# A lower bound on the energy of every unrestricted Hartree–Fock determinant with a given spin projection: one C–N σ bond and two lone pairs of nitrosomethane

Nitrosomethane (CH₃NO, SMILES CN=O). Bond lengths in Å: C–N 1.44. We keep 6 electrons in 4 localized RHF/6-31G* orbitals, and freeze the other 18. Filled in the mean field: 1 = σ(C–N), 2 = sp(N), 3 = p(O). Empty: 4 = σ*(C–N).

H = Σ h_pq E_pq + ½ Σ (pq|rs) (E_pq E_rs − δ_qr E_ps), where E_pq = a†_p↑ a_q↑ + a†_p↓ a_q↓. It is defined by these rounded integrals, in units of 10 millihartree, with h_pq = h_qp and (pq|rs) = (qp|rs) = (rs|pq). Any others are zero.
h11 = −338, h22 = −314, h33 = −267, h44 = −220, h12 = −19, h13 = −11, h14 = 44, h23 = 11, h24 = 1, h34 = 2
(11|11) = 79, (11|22) = 52, (11|33) = 33, (11|44) = 68, (22|22) = 80, (22|33) = 34, (22|44) = 50, (33|33) = 79, (33|44) = 32, (44|44) = 65
(12|12) = 3, (14|14) = 17, (24|24) = 3, (34|34) = 1
(11|12) = 2, (11|13) = −1, (11|14) = −7, (11|24) = −4, (11|34) = −3, (22|12) = 3, (22|13) = 1, (22|14) = −14, (22|24) = 2, (22|34) = −2, (33|12) = −2, (33|13) = 2, (33|14) = −5, (33|23) = −1, (33|24) = 2, (33|34) = 6, (44|12) = 1, (44|13) = −1, (44|14) = −3, (44|24) = −3, (44|34) = −3
(12|14) = −2, (12|24) = −2, (13|14) = −2, (13|24) = 1, (14|24) = −1, (14|34) = −1

Proved bounds are rounded outwards, and the gaps between them come from the printed numbers. Means, estimates and other approximate numbers below are rounded one at a time, so a list of them can miss its exact total in the last digit, and one that shows as zero may just be small.

Let E be the lowest energy of any single determinant with three up and three down electrons, whose orbitals are real combinations of these and may differ between the spins. A self-consistent field calculation finds only a stationary point. The aim is to prove how far below it the global minimum can be.

## The energy as a quadratic polynomial

A determinant is described by a density matrix γ for each spin, which is symmetric, has γ² = γ, and has the number of electrons as its trace. The mean-field determinant |2220⟩ has the energy −1130. If δ↑ and δ↓ are the changes in γ from it, and δ is their sum, the energy changes by exactly
Σ_σ tr F_σ δ_σ + ½ Σ (pq|rs) δ_pq δ_rs − ½ Σ_σ Σ (pr|qs) δ_σpq δ_σrs.
Its Fock matrix F_σpq = h_pq + Σ (pq|rs)(γ↑ + γ↓)_rs − Σ (pr|qs) γ_σrs is
for both spins: F11 = −92, F22 = −65, F33 = −54, F44 = 59, F12 = −18, F13 = −8, F14 = 1, F23 = 10, F24 = 1
The exchange term makes this polynomial non-convex. But we may add Σ_σ tr Λ_σ (γ_σ² − γ_σ) for any symmetric matrices Λ, as that is zero for every determinant. It adds tr Λ δ² to the quadratic part. If that makes it positive definite, completing the square gives a lower bound. We settle for the first such bound that comes within 2 millihartree of our upper bound, if one does.

## The natural multipliers

To cancel the linear terms among the filled orbitals and among the empty ones, take Λ = γ (μ − F) γ + (1 − γ)(F − μ)(1 − γ), where μ is free because the trace of δ_σ is zero. That leaves only the elements of F between filled and empty orbitals, which vanish at a stationary point. Choose μ to make the quadratic part as positive as possible:
for both spins, μ = 9: Λ11 = 101, Λ22 = 74, Λ33 = 63, Λ44 = 50, Λ12 = 18, Λ13 = 8, Λ23 = −10

Two kinds of change are most likely to make the quadratic part negative, because they move the two spins oppositely and so cost no Coulomb energy. Let Δ = F_aa − F_ii, averaged over the spins that move. Rotating a filled orbital i towards an empty one a, with δ↑_ia = −δ↓_ia = x, gives 2x² (Δ − (ii|aa) − (ia|ia)). Moving occupation, with δ↑_aa = −δ↑_ii = −δ↓_aa = δ↓_ii = x, gives 2x² (Δ − ½ (ii|ii) − ½ (aa|aa) + (ia|ia)).

| i → a | Δ | bracket for rotating | bracket for moving occupation |
| --- | --- | --- | --- |
| 1 → 4 | 151 | 66 | 96 |
| 2 → 4 | 124 | 71 | 54.5 |
| 3 → 4 | 113 | 80 | 42 |

An exact Cholesky factorization shows that the quadratic part is positive definite on traceless δ↑ and δ↓. Its lowest eigenvalue, for tr δ↑² + tr δ↓² = 1, is about 18. Completing the square on the linear terms that remain puts the polynomial's minimum at most 0.04 below −1130, so E ≥ −1130.04.

Going downhill numerically from 40 random starts gets only about 0.035 below the mean field, so we keep the mean-field determinant.

## What correlation adds

Let E′ be the lowest energy of any state of 6 electrons.

H is small enough to diagonalize numerically, so we use the ground state and its energy to choose a short trial state, allowing up to six configurations and 20 determinants in all. For an upper bound, mix these configurations, where |↑↓22⟩ means a†_1↑ a†_2↓ a†_3↑ a†_3↓ a†_4↑ a†_4↓ acting on the vacuum, and so on:
φ1 = |2220⟩
φ2 = |0222⟩
φ3 = |↑↓22⟩ − |↓↑22⟩
The determinant |2220⟩ has the energy −2·338 − 2·314 − 2·267 + 79 + 80 + 79 + 4·52 + 4·33 + 4·34 − 2·3 = −1130. By the Slater–Condon rules, the lower triangle of ⟨φi|H + 1130|φj⟩ is
φ1: 0
φ2: 17, 208
φ3: 2, −34, 358
Take ψ′ = 50 φ1 − 4 φ2 − φ3. Then ⟨ψ′|H + 1130|ψ′⟩ = −3586 and ⟨ψ′|ψ′⟩ = 2518, so E′ ≤ −1130 − 3586/2518 ≤ −1131.42.

So no such determinant comes within 1.38 of the true energy.

## Result

So −1130.04 ≤ E ≤ −1130.00 is proved for this Hamiltonian. No such determinant is more than 0.04 below the mean-field one.

# The same method for one C–N σ bond and two lone pairs of nitrosomethane with its C–N bond stretched to 2.30 Å

Nitrosomethane (CH₃NO, SMILES CN=O), with its C–N bond stretched from 1.44 to 2.30 Å. We keep 6 electrons in 4 localized RHF/6-31G* orbitals, and freeze the other 18. Filled in the mean field: 1 = σ(C–N), 2 = sp(N), 3 = p(O). Empty: 4 = σ*(C–N).

H = Σ h_pq E_pq + ½ Σ (pq|rs) (E_pq E_rs − δ_qr E_ps), where E_pq = a†_p↑ a_q↑ + a†_p↓ a_q↓. It is defined by these rounded integrals, in units of 10 millihartree, with h_pq = h_qp and (pq|rs) = (qp|rs) = (rs|pq). Any others are zero.
h11 = −245, h22 = −315, h33 = −257, h44 = −209, h12 = −13, h13 = −28, h14 = 55, h23 = 5, h24 = 3, h34 = −5
(11|11) = 50, (11|22) = 47, (11|33) = 31, (11|44) = 47, (22|22) = 79, (22|33) = 34, (22|44) = 44, (33|33) = 73, (33|44) = 33, (44|44) = 48
(12|12) = 5, (13|13) = 2, (14|14) = 17, (24|24) = 5, (34|34) = 6
(11|12) = 4, (11|13) = 1, (11|14) = −6, (11|24) = −3, (11|34) = −5, (22|12) = −1, (22|13) = 5, (22|14) = −19, (22|24) = 2, (22|34) = −3, (33|12) = −1, (33|13) = 3, (33|14) = −8, (33|24) = 1, (33|34) = 13, (44|12) = 2, (44|14) = −2, (44|24) = −2, (44|34) = −4
(12|23) = 1, (12|24) = −5, (12|34) = −1, (13|14) = −5, (13|34) = 1, (14|34) = −2, (23|24) = −1, (24|34) = 1

Let E be the lowest energy of any single determinant with three up and three down electrons, whose orbitals are real combinations of these and may differ between the spins.

## The energy as a quadratic polynomial

The mean-field determinant |2220⟩ has the energy −998.
Its Fock matrix F_σpq = h_pq + Σ (pq|rs)(γ↑ + γ↓)_rs − Σ (pr|qs) γ_σrs is
for both spins: F11 = −46, F22 = −79, F33 = −56, F44 = 11, F12 = −12, F13 = −15, F14 = −1, F23 = 5, F24 = 1, F34 = −2

## The natural multipliers

Choose μ to make the quadratic part as positive as possible:
for both spins, μ = −11: Λ11 = 35, Λ22 = 68, Λ33 = 45, Λ44 = 22, Λ12 = 12, Λ13 = 15, Λ23 = −5

| i → a | Δ | bracket for rotating | bracket for moving occupation |
| --- | --- | --- | --- |
| 1 → 4 | 57 | −7 | 25 |
| 2 → 4 | 90 | 41 | 31.5 |
| 3 → 4 | 67 | 28 | 12.5 |

Here the quadratic part isn't positive. Its lowest eigenvalue, for tr δ↑² + tr δ↓² = 1, is about −8.8. For example, with the nonzero elements
δ↑14 = 1, δ↓14 = −1
it is −14. Either there is a lower determinant, or these multipliers are too weak to show that there isn't.

## A lower determinant

Going downhill numerically from 40 random starts, and keeping the lowest result, leads to these orbitals, as unnormalized combinations of orbitals 1 to 4:
for spin up: (1, 0, 0, −0.49), (0, 1, 0, 0.08) and (0, 0, 1, 0.24)
for spin down: (1, 0, 0, 0.54), (0, 1, 0, −0.18) and (0, 0, 1, −0.18)
Its occupations are about (1.60, 1.97, 1.93, 0.50), and its mean of S² is about 0.74. Evaluating its energy exactly gives E ≤ −1002.20, which is about 4.20 below the mean field.

Its Fock matrix, which the working uses unrounded, has these elements, apart from any that round to zero:
for spin up: F11 = −43.1, F22 = −84.2, F33 = −58.7, F44 = 5.6, F12 = −11.4, F13 = −19.8, F14 = 25.1, F23 = 5.2, F24 = −1.7, F34 = −9
for spin down: F11 = −36.1, F22 = −74.7, F33 = −53.5, F44 = 4.4, F12 = −15.7, F13 = −13.9, F14 = −25, F23 = 5.5, F24 = 7.6, F34 = 4.6

With the same rule for Λ about this determinant, the best choice is μ = −14 for spin up and μ = −8 for spin down.

The quadratic part's lowest eigenvalue is then about −0.52, which isn't enough.

## Using the limits on the occupations

So far nothing says directly that each occupation lies between 0 and 1. The term (pp|pp) δ↑_pp δ↓_pp can then be negative even for a filled or an empty orbital, by taking one spin's occupation outside that range. But γ↑_pp γ↓_pp and (1 − γ↑_pp)(1 − γ↓_pp) are nonnegative, so we may subtract multiples of them, which cancels part of that term. Tuning for the most positive quadratic part, with a penalty on large multiples, finds no product of occupations worth subtracting here.

## Tuning all the multipliers

Large enough multipliers always make the quadratic part positive, but they leave a linear term, and completing the square then costs something. Tuning all the multipliers numerically for the best bound, with a safety margin so that the quadratic part stays positive when they are rounded, gives
for spin up: Λ11 = 41.5, Λ22 = 70.5, Λ33 = 47.2, Λ44 = 30.6, Λ12 = 11.8, Λ13 = 13.5, Λ14 = 4.2, Λ23 = −5.3, Λ24 = −0.4, Λ34 = −3.7
for spin down: Λ11 = 42.6, Λ22 = 68.5, Λ33 = 47.3, Λ44 = 31.3, Λ12 = 10.1, Λ13 = 11.7, Λ14 = 3.1, Λ23 = −4.5, Λ24 = −0.3, Λ34 = −5.9
with no products of occupations subtracted.

An exact Cholesky factorization shows that the quadratic part is positive definite on traceless δ↑ and δ↓. Its lowest eigenvalue, for tr δ↑² + tr δ↓² = 1, is about 0.17. Completing the square on the linear terms that remain puts the polynomial's minimum at most 0.46 below −1002.2, so E ≥ −1002.66.

That leaves room for a lower determinant, so we try 260 more random starts, but they do no better than the first 40.

## What correlation adds

Let E′ be the lowest energy of any state of 6 electrons.

H is small enough to diagonalize numerically, so we use the ground state and its energy to choose a short trial state, allowing up to six configurations and 20 determinants in all. For an upper bound, mix these configurations, where |↑2↓2⟩ means a†_1↑ a†_2↑ a†_2↓ a†_3↓ a†_4↑ a†_4↓ acting on the vacuum, and so on:
φ1 = |2220⟩
φ2 = |0222⟩
φ3 = |↑2↓2⟩ − |↓2↑2⟩
φ4 = |2202⟩
φ5 = |↑↓22⟩ − |↓↑22⟩
φ6 = |22↑↓⟩ − |22↓↑⟩
The determinant |2220⟩ has the energy −2·245 − 2·315 − 2·257 + 50 + 79 + 73 + 4·47 + 4·31 + 4·34 − 2·5 − 2·2 = −998. By the Slater–Condon rules, the lower triangle of ⟨φi|H + 998|φj⟩ is
φ1: 0
φ2: 17, 58
φ3: 4, −28, 136
φ4: 6, 2, −32, 135
φ5: 0, −24, −8, 0, 174
φ6: −4, 10, −8, −38, 0, 92
Take ψ′ = 20 φ1 − 7 φ2 − 2 φ3 − φ4 − φ5 + φ6. Then ⟨ψ′|H + 998|ψ′⟩ = −2977 and ⟨ψ′|ψ′⟩ = 462, so E′ ≤ −998 − 2977/462 ≤ −1004.44.

So no such determinant comes within 1.78 of the true energy.

## Result

So −1002.66 ≤ E ≤ −1002.20 is proved for this Hamiltonian. No such determinant is more than 0.46 below the one that was found.

# The same method for 6 electrons in 4 orbitals of nitrosomethane with its C–N bond stretched to 3.30 Å

Nitrosomethane (CH₃NO, SMILES CN=O), with its C–N bond stretched from 1.44 to 3.30 Å. Bond lengths in Å: N–O 1.21. We keep 6 electrons in 4 localized RHF/6-31G* orbitals, and freeze the other 18. Filled in the mean field: 1 = σ(C–N), 2 = sp(N), 3 = p(O). Empty: 4 = σ*(C–N–O).

H = Σ h_pq E_pq + ½ Σ (pq|rs) (E_pq E_rs − δ_qr E_ps), where E_pq = a†_p↑ a_q↑ + a†_p↓ a_q↓. It is defined by these rounded integrals, in units of 10 millihartree, with h_pq = h_qp and (pq|rs) = (qp|rs) = (rs|pq). Any others are zero.
h11 = −216, h22 = −310, h33 = −244, h44 = −189, h12 = −3, h13 = −40, h14 = 64, h23 = 1, h24 = 2, h34 = −14
(11|11) = 41, (11|22) = 46, (11|33) = 29, (11|44) = 39, (22|22) = 77, (22|33) = 33, (22|44) = 39, (33|33) = 66, (33|44) = 33, (44|44) = 41
(12|12) = 7, (13|13) = 3, (14|14) = 18, (24|24) = 5, (34|34) = 9
(11|12) = 1, (11|13) = 3, (11|14) = −7, (11|24) = −1, (11|34) = −4, (22|12) = −1, (22|13) = 8, (22|14) = −22, (22|34) = −1, (33|13) = 5, (33|14) = −8, (33|34) = 16, (44|12) = 1, (44|14) = −1, (44|24) = −1, (44|34) = −3
(12|23) = 1, (12|24) = −5, (13|14) = −7, (13|34) = 2, (14|34) = −4, (23|24) = −1

Let E be the lowest energy of any single determinant with three up and three down electrons, whose orbitals are real combinations of these and may differ between the spins.

## The energy as a quadratic polynomial

The mean-field determinant |2220⟩ has the energy −944.
Its Fock matrix F_σpq = h_pq + Σ (pq|rs)(γ↑ + γ↓)_rs − Σ (pr|qs) γ_σrs is
for both spins: F11 = −35, F22 = −82, F33 = −57, F44 = 1, F12 = −3, F13 = −17, F23 = 1

## The natural multipliers

Choose μ to make the quadratic part as positive as possible:
for both spins, μ = −7: Λ11 = 28, Λ22 = 75, Λ33 = 50, Λ44 = 8, Λ12 = 3, Λ13 = 17, Λ23 = −1

| i → a | Δ | bracket for rotating | bracket for moving occupation |
| --- | --- | --- | --- |
| 1 → 4 | 36 | −21 | 13 |
| 2 → 4 | 83 | 39 | 29 |
| 3 → 4 | 58 | 16 | 13.5 |

Here the quadratic part isn't positive. Its lowest eigenvalue, for tr δ↑² + tr δ↓² = 1, is about −16. For example, with the nonzero elements
δ↑14 = 1, δ↓14 = −1
it is −42. Either there is a lower determinant, or these multipliers are too weak to show that there isn't.

## A lower determinant

Going downhill numerically from 40 random starts, and keeping the lowest result, leads to these orbitals, as unnormalized combinations of orbitals 1 to 4:
for spin up: (1, 0, 0, −0.71), (0, 1, 0, 0.02) and (0, 0, 1, 0.34)
for spin down: (1, 0, 0, 0.76), (0, 1, 0, −0.04) and (0, 0, 1, −0.33)
Its occupations are about (1.35, 2.00, 1.86, 0.79), and its mean of S² is about 0.96. Evaluating its energy exactly gives E ≤ −956.02, which is about 12.02 below the mean field.

Its Fock matrix, which the working uses unrounded, has these elements, apart from any that round to zero:
for spin up: F11 = −31.4, F22 = −85.6, F33 = −59.9, F44 = −4.5, F12 = −2.6, F13 = −23.5, F14 = 26.8, F23 = 1.2, F34 = −10.1
for spin down: F11 = −23.8, F22 = −77.4, F33 = −51, F44 = −5.7, F12 = −3.1, F13 = −16, F14 = −25.6, F23 = 1.1, F24 = 1, F34 = 10.2

With the same rule for Λ about this determinant, the best choice is μ = −16 for spin up and μ = −7 for spin down.

The quadratic part's lowest eigenvalue is then about −0.34, which isn't enough.

## Using the limits on the occupations

Tuning for the most positive quadratic part, with a penalty on large multiples, finds no product of occupations worth subtracting here.

## Tuning all the multipliers

Tuning all the multipliers numerically for the best bound, with a safety margin so that the quadratic part stays positive when they are rounded, gives
for spin up: Λ11 = 33.4, Λ22 = 71.3, Λ33 = 46.1, Λ44 = 30.5, Λ12 = 2.8, Λ13 = 12, Λ14 = 4.4, Λ23 = −1.1, Λ24 = −0.8, Λ34 = −4.4
for spin down: Λ11 = 39.7, Λ22 = 70, Λ33 = 49.1, Λ44 = 27.4, Λ12 = 2.3, Λ13 = 12.4, Λ14 = 3.6, Λ23 = −0.9, Λ24 = −0.3, Λ34 = −3.5
with no products of occupations subtracted.

An exact Cholesky factorization shows that the quadratic part is positive definite on traceless δ↑ and δ↓. Its lowest eigenvalue, for tr δ↑² + tr δ↓² = 1, is about 0.14. Completing the square on the linear terms that remain puts the polynomial's minimum at most 0.56 below −956.02, so E ≥ −956.58.

That leaves room for a lower determinant, so we try 260 more random starts, but they do no better than the first 40.

## What correlation adds

Let E′ be the lowest energy of any state of 6 electrons.

H is small enough to diagonalize numerically, so we use the ground state and its energy to choose a short trial state, allowing up to six configurations and 20 determinants in all. For an upper bound, mix these configurations, where |↑2↓2⟩ means a†_1↑ a†_2↑ a†_2↓ a†_3↓ a†_4↑ a†_4↓ acting on the vacuum, and so on:
φ1 = |2220⟩
φ2 = |0222⟩
φ3 = |↑2↓2⟩ − |↓2↑2⟩
φ4 = |2202⟩
φ5 = |↑22↓⟩ − |↓22↑⟩
φ6 = |↑↓22⟩ − |↓↑22⟩
The determinant |2220⟩ has the energy −2·216 − 2·310 − 2·244 + 41 + 77 + 66 + 4·46 + 4·29 + 4·33 − 2·7 − 2·3 = −944. By the Slater–Condon rules, the lower triangle of ⟨φi|H + 944|φj⟩ is
φ1: 0
φ2: 18, 34
φ3: 8, −32, 100
φ4: 9, 3, −36, 109
φ5: 0, 12, −16, −4, 66
φ6: 0, −4, −2, 0, 0, 160
Take ψ′ = 100 φ1 − 54 φ2 − 24 φ3 − 13 φ4 + 2 φ5 − φ6. Then ⟨ψ′|H + 944|ψ′⟩ = −183183 and ⟨ψ′|ψ′⟩ = 14247, so E′ ≤ −944 − 183183/14247 ≤ −956.85.

So no such determinant comes within 0.27 of the true energy.

## Result

So −956.58 ≤ E ≤ −956.02 is proved for this Hamiltonian. No such determinant is more than 0.56 below the one that was found.

# The same method for 7 electrons in 5 orbitals of SF at 2.15 Å

SF, with its nuclei 2.15 Å apart along z. We keep 7 electrons in 5 localized ROHF/cc-pVTZ orbitals of the doublet, and freeze the other 18. Filled in the mean field: 1 = σ(S–F), 2 = px(F), 3 = px(S). Half filled: 4 = py(S). Empty: 5 = σ*(S–F).

H = Σ h_pq E_pq + ½ Σ (pq|rs) (E_pq E_rs − δ_qr E_ps), where E_pq = a†_p↑ a_q↑ + a†_p↓ a_q↓. It is defined by these rounded integrals, in millihartree, with h_pq = h_qp and (pq|rs) = (qp|rs) = (rs|pq). Any others are zero.
h11 = −3461, h22 = −3450, h33 = −2410, h44 = −2431, h55 = −2756, h15 = 391, h23 = −19
(11|11) = 669, (11|22) = 661, (11|33) = 297, (11|44) = 301, (11|55) = 469, (22|22) = 888, (22|33) = 228, (22|44) = 232, (22|55) = 425, (33|33) = 486, (33|44) = 435, (33|55) = 384, (44|44) = 497, (44|55) = 388, (55|55) = 451
(12|12) = 38, (13|13) = 7, (14|14) = 6, (15|15) = 163, (23|23) = 1, (24|24) = 1, (25|25) = 15, (34|34) = 27, (35|35) = 22, (45|45) = 22
(11|15) = −167, (11|23) = 1, (22|15) = −237, (22|23) = −3, (33|15) = 82, (33|23) = −3, (44|15) = 81, (44|23) = −2, (55|15) = −17, (55|23) = −1
(12|13) = 3, (12|25) = −21, (12|35) = 3, (13|35) = 12, (14|45) = 11, (15|23) = 1

Let E be the lowest energy of any single determinant with four up and three down electrons, whose orbitals are real combinations of these and may differ between the spins.

## The energy as a quadratic polynomial

The mean-field determinant |222↑0⟩ has the energy −12476.
Its Fock matrix F_σpq = h_pq + Σ (pq|rs)(γ↑ + γ↓)_rs − Σ (pr|qs) γ_σrs is
for spin up: F11 = −626, F22 = −592, F33 = −474, F44 = −529, F55 = −34, F15 = −7, F23 = −28
for spin down: F11 = −620, F22 = −591, F33 = −447, F44 = −32, F55 = −12, F15 = 4, F23 = −28

## The natural multipliers

Choose μ to make the quadratic part as positive as possible:
for spin up, μ = −100: Λ11 = 526, Λ22 = 492, Λ33 = 374, Λ44 = 429, Λ55 = 66, Λ23 = 28
for spin down, μ = −209: Λ11 = 411, Λ22 = 382, Λ33 = 238, Λ44 = 177, Λ55 = 197, Λ23 = 28

When only one spin can move, either kind gives x² (Δ − (ii|aa) + (ia|ia)).

| i → a | Δ | bracket for rotating | bracket for moving occupation |
| --- | --- | --- | --- |
| 1 → 4, down only | 588 | 293 | 293 |
| 1 → 5 | 600 | −32 | 203 |
| 2 → 4, down only | 559 | 328 | 328 |
| 2 → 5 | 568.5 | 128.5 | −86 |
| 3 → 4, down only | 415 | 7 | 7 |
| 3 → 5 | 437.5 | 31.5 | −9 |
| 4 → 5, up only | 495 | 129 | 129 |

Here the quadratic part isn't positive. Its lowest eigenvalue, for tr δ↑² + tr δ↓² = 1, is about −88. For example, with the nonzero elements
δ↑22 = 1, δ↑33 = 1, δ↑44 = 1, δ↑55 = −3
it is −659. Either there is a lower determinant, or these multipliers are too weak to show that there isn't.

## A lower determinant

Going downhill numerically from 40 random starts, and keeping the lowest result, leads to these orbitals, as unnormalized combinations of orbitals 1 to 5:
for spin up: (1, 0, 0, 0, 0.3), (0, 1, 0, 0, 0), (0, 0, 1, 0, 0) and (0, 0, 0, 1, 0)
for spin down: (1, 0, 0, 0, −0.25), (0, 1, 0, 0, 0) and (0, 0, 1, 0, 0)
Its occupations are about (1.86, 2.00, 2.00, 1.00, 0.14), and its mean of S² is about 1.01. Evaluating its energy exactly gives E ≤ −12482.6, which is about 6.6 below the mean field.

Its Fock matrix, which the working uses unrounded, has these elements, apart from any that round to zero:
for spin up: F11 = −534, F22 = −631, F33 = −463, F44 = −518, F55 = −52, F15 = −159, F23 = −29
for spin down: F11 = −710, F22 = −652, F33 = −423, F44 = −9, F55 = −41, F15 = 178, F23 = −27

With the same rule for Λ about this determinant, the best choice is μ = −250 for spin up and μ = −173 for spin down.

The quadratic part's lowest eigenvalue is then about −91, which isn't enough.

## Using the limits on the occupations

Tuning for the most positive quadratic part, with a penalty on large multiples, and then rounding, subtract
298(1 − γ↑11)(1 − γ↓11) + 91 γ↑55 γ↓55

With the same rule for Λ about this determinant, the best choice is μ = −256 for spin up and μ = −161 for spin down.

The quadratic part's lowest eigenvalue is then about −75, which isn't enough.

## Tuning all the multipliers

Tuning all the multipliers numerically for the best bound, with a safety margin so that the quadratic part stays positive when they are rounded, gives
for spin up: Λ11 = 483, Λ22 = 403, Λ33 = 268, Λ44 = 265, Λ55 = 216, Λ15 = −63, Λ23 = 13
for spin down: Λ11 = 463, Λ22 = 412, Λ33 = 213, Λ44 = 227, Λ55 = 279, Λ15 = −87, Λ23 = 14
and, in place of any earlier ones, the nonnegative products to subtract are 219(1 − γ↑11)(1 − γ↓11) + 209(1 − γ↑22)(1 − γ↓22) + 7(1 − γ↑33)(1 − γ↓33).

An exact Cholesky factorization shows that the quadratic part is positive definite on traceless δ↑ and δ↓. Its lowest eigenvalue, for tr δ↑² + tr δ↓² = 1, is about 1.4. Completing the square on the linear terms that remain puts the polynomial's minimum at most 23.6 below −12482.6, so E ≥ −12506.2.

That leaves room for a lower determinant, so we try 260 more random starts, but they do no better than the first 40.

## What correlation adds

Let E′ be the lowest energy of any state of 7 electrons.

H is small enough to diagonalize numerically, so we use the ground state and its energy to choose a short trial state, allowing up to six configurations and 20 determinants in all. For an upper bound, mix these configurations, where |222↑0⟩ means a†_1↑ a†_1↓ a†_2↑ a†_2↓ a†_3↑ a†_3↓ a†_4↑ acting on the vacuum, and so on:
φ1 = |222↑0⟩
φ2 = |022↑2⟩
φ3 = |↑22↑↓⟩ + |↑22↓↑⟩ − 2|↓22↑↑⟩
φ4 = |220↑2⟩
The determinant |222↑0⟩ has the energy −2·3461 − 2·3450 − 2·2410 − 2431 + 669 + 888 + 486 + 4·661 + 4·297 + 2·301 + 4·228 + 2·232 + 2·435 − 2·38 − 2·7 − 6 − 2·1 − 1 − 27 = −12476. By the Slater–Condon rules, the lower triangle of ⟨φi|H + 12476|φj⟩ is
φ1: 0
φ2: 163, 770
φ3: 21, −462, 2223
φ4: 22, 7, 36, 320
Take ψ′ = 100 φ1 − 23 φ2 − 5 φ3 − 5 φ4. Then ⟨ψ′|H + 12476|ψ′⟩ = −424745 and ⟨ψ′|ψ′⟩ = 10704, so E′ ≤ −12476 − 424745/10704 ≤ −12515.6.

So no such determinant comes within 9.4 of the true energy.

## Result

So −12506.2 ≤ E ≤ −12482.6 is proved for this Hamiltonian. No such determinant is more than 23.6 below the one that was found.